The transverse-field Ising model on a polyhedron of 10 triangles and 4 quadrilaterals, at Γ = 1

With Pauli matrices on 11 sites, H = C − Γ Σ Xᵢ and C = Σ J ZᵢZⱼ over 23 bonds:
J = 2 on 3–8, 3–11, 8–9, 9–11
J = 1 on 1–2, 1–4, 1–5, 2–3, 2–11, 3–4, 4–8, 5–6, 6–7, 6–10, 7–8, 7–9, 8–11, 9–10, 10–11
J = −1 on 2–5, 4–5, 5–7, 5–10
Bound the lowest energy E₀.

Bounds are rounded outwards (lower ones down, upper ones up), and the values g(b) are rounded down before they are summed. Errors come from the printed bounds.

C is least, −17, in 4 configurations, such as {1,3,6,9} down, which frustrates 2–11, 4–8, 7–8, 8–11, 10–11. So −17 − 11×1 = −28 ≤ E₀ ≤ −17. Give each site half of its bonds' energy, of size at most ½Σ|J|. Xᵢ anticommutes with that, so E₀ ≥ −2×√(1² + 1.5²) − 4×√(1² + 2²) − 3×√(1² + 3²) − 2×√(1² + 3.5²) ≥ −29.317. That ignores frustration. Sharing out only 0.3C, and bounding the rest by C's minimum, E₀ ≥ −0.7×17 − 2×√(1² + 0.45²) − 4×√(1² + 0.6²) − 3×√(1² + 0.9²) − 2×√(1² + 1.05²) ≥ −25.695.

No off-diagonal element is positive, so E₀ ≥ min Hψ/ψ over configurations, for any ψ > 0 (Barta). Take ψ = r^(C/2) with r = 0.76. If flipping site i raises C by 2bᵢ, then Hψ/ψ = Σ g(bᵢ) with g(b) = −b/2 − 0.76ᵇ, which is at least −3.647 at b = 7, −3.193 at 6, −2.754 at 5, −2.334 at 4, −1.939 at 3, −1.578 at 2, −1.26 at 1, −1 at 0, −0.816 at −1, −0.732 at −2, −0.779 at −3, −0.998 at −4, −1.444 at −5, −2.19 at −6, −3.329 at −7. The worst configuration at 8 of the 21 values of C:
C | configurations | down spins of the worst | Hψ/ψ
−17 | 4 | {1,3,6,9} | 3g(6) + 2g(3) + 4g(2) + 2g(1) ≥ −22.289
−15 | 4 | {1,3,6,8,9} | g(6) + 2g(4) + 3g(3) + 4g(2) + g(−1) ≥ −20.806
−13 | 20 | {1,2,3,6,9} | g(6) + 2g(4) + 2g(3) + 3g(2) + 2g(1) + g(−2) ≥ −19.725
−3 | 212 | {1,2,4,5,7,10} | 3g(4) + g(3) + 2g(2) + 2g(−2) + 3g(−3) ≥ −15.898
3 | 224 | {2,3,4,5} | g(3) + 4g(2) + 3g(−1) + 2g(−4) + g(−6) ≥ −14.885
7 | 132 | {1,6} | g(6) + 2g(3) + 4g(0) + 2g(−6) + 2g(−7) ≥ −22.109
11 | 28 | {2,4} | 2g(2) + g(1) + 4g(−2) + g(−3) + 2g(−5) + g(−6) ≥ −13.201
23 | 2 | {5} | 2g(−1) + g(−2) + 4g(−4) + 2g(−6) + 2g(−7) ≥ −17.394
The other 13 values of C give at least −19.554, so Barta's bound is E₀ ≥ −22.289.

The eigenvector certifies −19.40546 ≤ E₀ ≤ −19.40545. It has mean X ≈ 0.43, and weight ≈ 0.53 on the 4 minima of C. Optimized Barta and Rayleigh bounds, with sizes counted after symmetry, and errors from that upper end relative to the 2.40545 that it gains below −17:
  log ψ ∝ C (1 parameter): −22.274 (119%) and −18.912 (21%)
  a weight per bond (7 parameters): −20.472 (44%) and −19.196 (8.7%)
  + ZᵢZⱼ at distance 2 (19 parameters, 0.1 s): −19.690 (12%) and −19.331 (3.1%)
  + all ZᵢZⱼ (20 parameters): −19.684 (12%) and −19.332 (3.1%)
  + any function of each bᵢ (35 parameters, 0.3 s): −19.473 (2.8%) and −19.393 (0.52%)
Minimizing ⟨H⟩ subject only to ⟨O†O⟩ ≥ 0 needs no enumeration. It gives −20.341 (39%; 65 moments) with O spanned by 1 and single Paulis, −20.119 (30%; 167 moments) with bond ZZ too and −19.435 (1.2%; 1249 moments, 2 s) with all bond strings.

The two simple lower bounds at other fields, each retuned, with wC shared out among the sites and the rest bounded by C's minimum:
Γ | w | anticommutation ≥ | r | Barta ≥ | E₀ ≤
0.25 | 0.1 | −19.20 | 0.62 | −17.86 | −17.15
3 | 0.95 | −43.07 | 0.8732 | −39.38 | −35.76
10 | 1 | −113.53 | 0.9536 | −112.36 | −110.84